A particle in a polyiamond of 46 triangles

·· ·· ·· ·· ·· ·· ·· ▲A ·· ·· ·· ··
·· ·· ▲B ·· ▲C ▼D ▲E ▼F ▲G ▼H ·· ··
▼I ▲J ▼K ▲L ▼M ▲N ▼O ▲P ▼Q ▲R ▼S ▲T
▲U ▼V ▲W ▼X ▲Y ▼Z ▲a ▼b ▲c ▼d ·· ▼e
·· ▲f ▼g ▲h ▼i ▲j ▼k ▲l ▼m ·· ·· ··
·· ▼n ▲o ▼p ▲q ▼r ▲s ▼t ·· ·· ·· ··

These equilateral triangles of side 1 are joined along their common edges. Bound the lowest eigenvalue λ₁ of the continuum −∇² with hard walls. How fast do the bounds converge?

Bounds are rounded outwards (lower ones down, upper ones up), and the tabulated levels μ are rounded down. Gaps and errors come from the printed numbers.

The area is 23√3/2, so Faber–Krahn gives λ₁ ≥ 0.9121. Along the three lattice directions, chord lengths ℓ are at most (6, 5, 5) in L and Y; (6, 6, 4) in N and O; (5, 5, 5) in X. Each chord costs at least π²/ℓ², |∇ψ|² is 2/3 of the three squared derivatives' sum, and no triangle, listed or not, has a smaller Σ1/ℓ² than the first, so λ₁ ≥ (2π²/3)(1/36 + 1/25 + 1/25) ≥ 0.7091.

Crouzeix–Raviart functions are linear on each triangle and match only at edge midpoints. Their lowest level μ obeys μu = 16u − 4s, where s sums u over the other edges of an edge's two triangles. By Collatz–Wielandt, the largest s/u for any positive u on the 57 inner edges bounds μ from below:

edge | u | s | s/u ≤
AF | 18 | 35 + 29 = 64 | 3.556
BK | 23 | 33 + 50 = 83 | 3.609
CD | 19 | 40 + 29 = 69 | 3.632
CM | 40 | 19 + 61 + 69 = 149 | 3.725
DE | 29 | 19 + 35 + 54 = 108 | 3.725
EF | 35 | 18 + 29 + 54 + 29 = 130 | 3.715
EO | 54 | 29 + 35 + 73 + 66 = 203 | 3.760
FG | 29 | 18 + 35 + 18 + 36 = 107 | 3.690
GH | 18 | 29 + 36 = 65 | 3.612
GQ | 36 | 29 + 18 + 54 + 34 = 135 | 3.750
IJ | 18 | 33 + 32 = 65 | 3.612
JK | 33 | 23 + 18 + 32 + 50 = 123 | 3.728
JV | 32 | 18 + 33 + 22 + 47 = 120 | 3.750
KL | 50 | 23 + 33 + 61 + 70 = 187 | 3.740
LM | 61 | 40 + 50 + 70 + 69 = 229 | 3.755
LX | 70 | 50 + 61 + 68 + 83 = 262 | 3.743
MN | 69 | 40 + 61 + 73 + 85 = 259 | 3.754
NO | 73 | 54 + 69 + 85 + 66 = 274 | 3.754
NZ | 85 | 69 + 73 + 90 + 87 = 319 | 3.753
OP | 66 | 54 + 73 + 54 + 67 = 248 | 3.758
PQ | 54 | 36 + 66 + 67 + 34 = 203 | 3.760
Pb | 67 | 66 + 54 + 76 + 54 = 250 | 3.732
QR | 34 | 36 + 54 + 16 + 21 = 127 | 3.736
RS | 16 | 34 + 21 + 5 = 60 | 3.750
Rd | 21 | 34 + 16 + 28 = 78 | 3.715
ST | 5 | 16 + 2 = 18 | 3.600
Te | 2 | 5 | 2.500
UV | 22 | 32 + 47 = 79 | 3.591
VW | 47 | 32 + 22 + 68 + 53 = 175 | 3.724
WX | 68 | 70 + 47 + 53 + 83 = 253 | 3.721
Wg | 53 | 47 + 68 + 31 + 52 = 198 | 3.736
XY | 83 | 70 + 68 + 90 + 83 = 311 | 3.747
YZ | 90 | 85 + 83 + 83 + 87 = 338 | 3.756
Yi | 83 | 83 + 90 + 67 + 72 = 312 | 3.760
Za | 87 | 85 + 90 + 76 + 76 = 327 | 3.759
ab | 76 | 67 + 87 + 76 + 54 = 284 | 3.737
ak | 76 | 87 + 76 + 68 + 53 = 284 | 3.737
bc | 54 | 67 + 76 + 28 + 30 = 201 | 3.723
cd | 28 | 21 + 54 + 30 = 105 | 3.750
cm | 30 | 54 + 28 + 29 = 111 | 3.700
fg | 31 | 53 + 11 + 52 = 116 | 3.742
fn | 11 | 31 + 9 = 40 | 3.637
gh | 52 | 53 + 31 + 67 + 44 = 195 | 3.750
hi | 67 | 83 + 52 + 44 + 72 = 251 | 3.747
hp | 44 | 52 + 67 + 21 + 25 = 165 | 3.750
ij | 72 | 83 + 67 + 68 + 52 = 270 | 3.750
jk | 68 | 76 + 72 + 52 + 53 = 253 | 3.721
jr | 52 | 72 + 68 + 28 + 26 = 194 | 3.731
kl | 53 | 76 + 68 + 29 + 26 = 199 | 3.755
lm | 29 | 30 + 53 + 26 = 109 | 3.759
lt | 26 | 53 + 29 + 14 = 96 | 3.693
no | 9 | 11 + 21 = 32 | 3.556
op | 21 | 44 + 9 + 25 = 78 | 3.715
pq | 25 | 44 + 21 + 28 = 93 | 3.720
qr | 28 | 52 + 25 + 26 = 103 | 3.679
rs | 26 | 52 + 28 + 14 = 94 | 3.616
st | 14 | 26 + 26 = 52 | 3.715

So μ ≥ 16 − 4×203/54 = 26/27, from EO and PQ. Liu's bound 1/λ₁ ≤ 1/μ + (0.1893h)² allows for what such functions miss on triangles of side h. With h = 1 it gives λ₁ ≥ 0.9308. From above, take a continuous piecewise linear ψ with these values on the lattice with h = 1/2, where dots lie on the wall:

                                 ·
                               ·   ·
             ·       ·   ·   ·   2   ·   ·   ·
           ·   ·   ·   4   6   6   4   2   ·
 ·   ·   ·   2   ·   7  10  11   9   6   ·   ·   ·
   ·   1   4   7  10  14  16  14  11   6   2   0   ·
     ·   4   8  13  17  19  18  15  10   4   ·   0   ·
   ·   2   6  12  17  20  20  17  12   6   ·   ·   ·
 ·   ·   ·   9  15  18  19  18  13   7   ·       ·
       ·   5  11  15  17  16  13   7   ·
     ·   2   6   9  12  12  10   6   ·
       ·   2   4   6   6   6   4   ·
         ·   ·   ·   ·   ·   ·   ·

With Σψ² = 8140 and Σψψ′ = 22615 over neighbouring pairs, λ₁ ≤ 32(24420 − 22615)/(24420 + 22615) ≤ 1.229. On finer meshes, the same two methods give:

h | edges | μ | lower | upper | gap/upper | time
1/2 | 252 | 1.11034 | 1.0994 | 1.2179 | 9.7% | 10 ms
1/4 | 1056 | 1.138338 | 1.13544 | 1.17927 | 3.7% | 30 ms
1/8 | 4320 | 1.14939 | 1.14865 | 1.16564 | 1.5% | 0.1 s
1/16 | 17472 | 1.153879 | 1.153692 | 1.160514 | 0.59% | 1.2 s (also bounding λ₂ to λ₅)

Given λ₂ ≥ 2.48 from the last mesh, Lehmann–Goerisch with 3889 quartic functions narrows this to 1.157073 ≤ λ₁ ≤ 1.157103.

Against λ₁ ≈ 1.157088, halving h divides the lower bound's error by 2.66, 2.57 and 2.48 in turn, and the upper bound's by 2.74, 2.59 and 2.50. The widest corners are 300°, where ψ grows as r^(3/5), so the factor should tend to 2^(6/5) = 2.30 rather than 4.